The Neumann gap of a polyomino of 15 squares

· · A · · ·
· B C · · ·
· · D E F G
· H I J K L
M N O · · ·

With ∂ψ/∂n = 0 on the boundary of these 15 unit squares, the continuum −∇² has λ₁ = 0. Bound λ₂. Where does the comparison with a graph lose?

Bounds are rounded outwards (lower ones down, upper ones up). Widths come from the printed bounds.

Let m be the mean of ψ on a square. Over adjacent pairs, Σ(m − m′)² ≤ ∫|∇ψ|², and the variance within the squares is at most ∫|∇ψ|²/π². Adding the variances between and within them gives 1/λ₂ ≤ 1/a + 1/π², where a is the gap of the squares' graph Laplacian.

Dropping EJ, FK, GL and NO leaves a tree. Join every pair of squares by its path. By Cauchy–Schwarz, 15/a is at most the largest total length of the paths through one link.

link | smaller side | sizes | each side's summed distances to it | total length
DI | ABCDEFG | 7, 8 | 11, 13 | 7×8 + 8×11 + 7×13 = 235
DE | EFG | 3, 12 | 3, 26 | 3×12 + 12×3 + 3×26 = 150
HI | HMN | 3, 12 | 3, 25 | 3×12 + 12×3 + 3×25 = 147
IJ | JKL | 3, 12 | 3, 25 | 3×12 + 12×3 + 3×25 = 147
CD | ABC | 3, 12 | 2, 27 | 3×12 + 12×2 + 3×27 = 141
EF | FG | 2, 13 | 1, 38 | 2×13 + 13×1 + 2×38 = 115
HN | MN | 2, 13 | 1, 37 | 2×13 + 13×1 + 2×37 = 113
JK | KL | 2, 13 | 1, 37 | 2×13 + 13×1 + 2×37 = 113
FG | G | 1, 14 | 0, 51 | 14 + 51 = 65
KL | L | 1, 14 | 0, 50 | 14 + 50 = 64
MN | M | 1, 14 | 0, 50 | 14 + 50 = 64
AC | A | 1, 14 | 0, 40 | 14 + 40 = 54
BC | B | 1, 14 | 0, 40 | 14 + 40 = 54
IO | O | 1, 14 | 0, 30 | 14 + 30 = 44

So a ≥ 3/47 and λ₂ ≥ 0.0634. The full Laplacian has the diagonal (1, 1, 3, 3, 3, 3, 2, 2, 4, 3, 3, 2, 1, 3, 2). With 0.209 taken off it, the pivots are 0.791, 0.791, 0.263, −1.02, 3.77, 2.53, 1.40, 1.79, 3.92, 2.36, 1.76, 0.086, 0.791, 0.882, 0.0041. Only D's is negative, so a > 0.209 and λ₂ ≥ 0.204. From above, try a bilinear ψ with these corner values:

  ·   ·  −8  −8   ·   ·   ·
  ·  −7  −7  −7   ·   ·   ·
  ·  −7  −5  −1  11  19  22
  · −12  −7   0  10  19  22
−19 −15 −11  −4  10  19  22
−18 −17 −12 −10   ·   ·   ·

Summed from A to O, ∫|∇ψ|² = (6 + 16 + 136 + 192 + 730 + 436 + 54 + 196 + 390 + 904 + 486 + 54 + 48 + 136 + 220)/6 = 2002/3, ∫ψ² = (2028 + 1528 + 964 + 474 + 1264 + 8050 + 15156 + 4654 + 1284 + 1024 + 7812 + 15156 + 10734 + 6874 + 3184)/36 = 40093/18 and ∫ψ = 0. Without its mean, ψ gives λ₂ ≤ 0.300. On triangles of diameter h, Crouzeix–Raviart elements with Liu's correction, and conforming linear ones, give these lower and upper bounds:

h | edges | lower | upper | width/upper | time
1 | 102 | 0.227 | 0.299 | 24% | 10 ms
1/2 | 384 | 0.250 | 0.283 | 12% | 20 ms
1/4 | 1488 | 0.259 | 0.273 | 5.1% | 40 ms
1/8 | 5856 | 0.2636 | 0.2687 | 1.9% | 0.3 s (also bounding λ₃ to λ₆)

Test each step on an accurate normalized trial state, of energy 0.2662 (uncertified). Its Σ(m − m′)² is 0.208, which is 78% of that energy. Its means carry 98.1% of the norm, and their Rayleigh quotient on the graph is 0.212, against a ≈ 0.209. The largest jumps in m are 0.27 at CD, 0.22 at DI, 0.14 at AC and 0.12 at IO.